Bounds on the magnetization curve of the spin-1/2 Heisenberg antiferromagnet on a modulated simple cubic lattice, J = (1/2, 2/3, 1)

Spins 1/2 sit on an infinite simple cubic lattice with a periodic pattern of couplings. Its 3D cell has four sites (A1, A2, B1, B2), and B2(1,−1,−1) is B2 shifted by (1,−1,−1) cells. Each cell's twelve bonds form three symmetry classes:
class 1, J₁ = 1/2: A1–B1, A1–B2(1,−1,−1), A2–B1, A2–B2 (making chains)
class 2, J₂ = 2/3: A1–B1(1,0,0), A1–B2(0,−1,−1), A2–B1(1,0,0), A2–B2(−1,0,0) (making chains)
class 3, J₃ = 1: A1–B1(1,−1,0), A1–B2(0,0,−1), A2–B1(0,1,0), A2–B2(0,−1,0) (making chains)
H = Σ J Sᵢ·Sⱼ − h Σ Sᶻᵢ counts each bond once, with ħ = 1. Bound the ground-state energy per site e at every h ≥ 0, and the field h* at which all spins become polarized.

Decimal bounds and ranges are rounded outwards (lower ends down, upper ends up). Gaps and the trial energy's size come from the rounded bounds.

Let c₁, c₂, c₃ be the mean of ⟨S·S⟩ over each class, and m that of ⟨Sᶻ⟩, which by site letter is m = (1/2)m(A) + (1/2)m(B). Then e = (1/2)c₁ + (2/3)c₂ + c₃ − hm. A piece with total spin T has Tᶻ ≤ T, so any rising line under its levels, plotted against T, is an operator inequality in Tᶻ. Averaged over the piece's symmetry copies, it holds for these means in any state. S₁, S₂, … are a piece's spins as listed, and a sum of spins shares its letter with its quantum number.

The bond A1–B1 has levels −3/4, 1/4 at T = 0, 1, so c₁ ≥ max[−3/4, m(A) + m(B) − 3/4].
The bond A1–B1(1,0,0) likewise gives c₂ ≥ max[−3/4, m(A) + m(B) − 3/4].
The bond A1–B1(1,−1,0) likewise gives c₃ ≥ max[−3/4, m(A) + m(B) − 3/4].
(a) On the six-arm star {A1, B1, B1(1,0,0), B2(0,0,−1), B1(1,−1,0), B2(0,−1,−1), B2(1,−1,−1)}, K = S₂+…+S₇ and T = S₁+K give S₁·K = (1/2)T(T+1) − (1/2)K(K+1) − 3/8. Its lowest level for each T is −1, −3/2, −2, 3/2 at T = 1/2, 3/2, 5/2, 7/2, and Tᶻ averages to m(A) + 6m(B). So
  2c₁ + 2c₂ + 2c₃ ≥ max[−2, (7/2)m(A) + 21m(B) − 43/4].
(b) On the square {A1, A1(0,1,0), B1(1,0,0), B2(0,0,−1)} (opposite corners first), K = S₁+S₂, L = S₃+S₄ and T = K+L give K·L = (1/2)T(T+1) − (1/2)L(L+1) − (1/2)K(K+1). Its lowest level for each T is −2, −1, 1 at T = 0, 1, 2, and Tᶻ averages to 2m(A) + 2m(B). So
  2c₂ + 2c₃ ≥ max[−2, 2m(A) + 2m(B) − 2, 4m(A) + 4m(B) − 3].

Minimizing e under these, with c₁ ≤ 1/4, c₂ ≤ 1/4, c₃ ≤ 1/4, |m(A)| ≤ 1/2 and |m(B)| ≤ 1/2, gives a broken line:
h | optimal c₁, c₂, c₃ | optimal m(A), m(B) | e ≥
0 to 1 | 0, −1/4, −3/4 | −1/2, 1/2 | −11/12
1 to 3 | −3/8, −1/4, −3/8 | −1/20, 17/40 | −35/48 − (3/16)h
3 to 13/3 | −1/4, −1/4, −1/4 | 1/14, 3/7 | −13/24 − (1/4)h
above 13/3 | 1/4, 1/4, 1/4 | 1/2, 1/2 | 13/24 − (1/2)h
As e is concave in h, and its slope is at least −1/2, only the corners need proof, each by a positive combination of the inequalities:
  h = 0: e = (1/3)c₃ + (1/2)(c₁ + c₂ + c₃) + (1/6)(c₂ + c₃) ≥ −1/4 − 1/2 − 1/6 = −11/12
  h = 1: e = (1/3)(c₃ − m(A) − m(B)) + (1/2)(c₁ + c₂ + c₃) + (1/6)(c₂ + c₃ − m(A) − m(B)) ≥ −1/4 − 1/2 − 1/6 = −11/12
  h = 3: e = (1/2)(c₁ − m(A) − m(B)) + (1/3)(c₃ − m(A) − m(B)) + (2/3)(c₂ + c₃ − m(A) − m(B)) ≥ −3/8 − 1/4 − 2/3 = −31/24
  h = 13/3: e = (1/2)(c₁ − m(A) − m(B)) + (2/3)(c₂ − m(A) − m(B)) + (c₃ − m(A) − m(B)) ≥ −3/8 − 1/2 − 3/4 = −13/8

Trial states give upper bounds. In the cone state the spins have azimuth 0° at A1, 0° at A2, 180° at B1, 180° at B2 in every cell, and one polar angle θ. So e ≤ −(13/24) sin²θ + (13/24) cos²θ − (1/2)h cos θ, which is least at cos θ = (3/13)h, up to 1.
State 1 has A1 and A2 down and the rest up: c₁ = −1/4, c₂ = −1/4, c₃ = −1/4 and m = 0, so e ≤ −13/24.
State 2 has all spins up: c₁ = 1/4, c₂ = 1/4, c₃ = 1/4 and m = 1/2, so e ≤ 13/24 − (1/2)h.

The pieces are added one at a time below. Gaps are relative to 0.541, the size of the trial energy at h = 0. The last column is what the inequalities allow once e is at most the trial energy, before that is rounded.
h | e ≥ from bonds | with (a) | with (b) | e ≤ | gap | m over its saturated value
0 | −1.625 | −0.959 | −0.917 | −0.541 (state 1) | 70% | ≤ 0.50
1 | −1.625 | −0.980 | −0.917 | −0.599 (cone) | 59% | ≤ 0.62
2 | −1.625 | −1.139 | −1.105 | −0.772 (cone) | 62% | ≤ 0.74
3 | −1.625 | −1.348 | −1.292 | −1.060 (cone) | 43% | 0.14 to 0.85
4 | −1.625 | −1.556 | −1.542 | −1.464 (cone) | 14% | 0.36 to 0.97

Above h = 13/3 the lower bound equals the polarized state's energy, so h* ≤ 13/3 < 4.334. The cone is lower than that state up to h = 13/3. So h* = 13/3 exactly.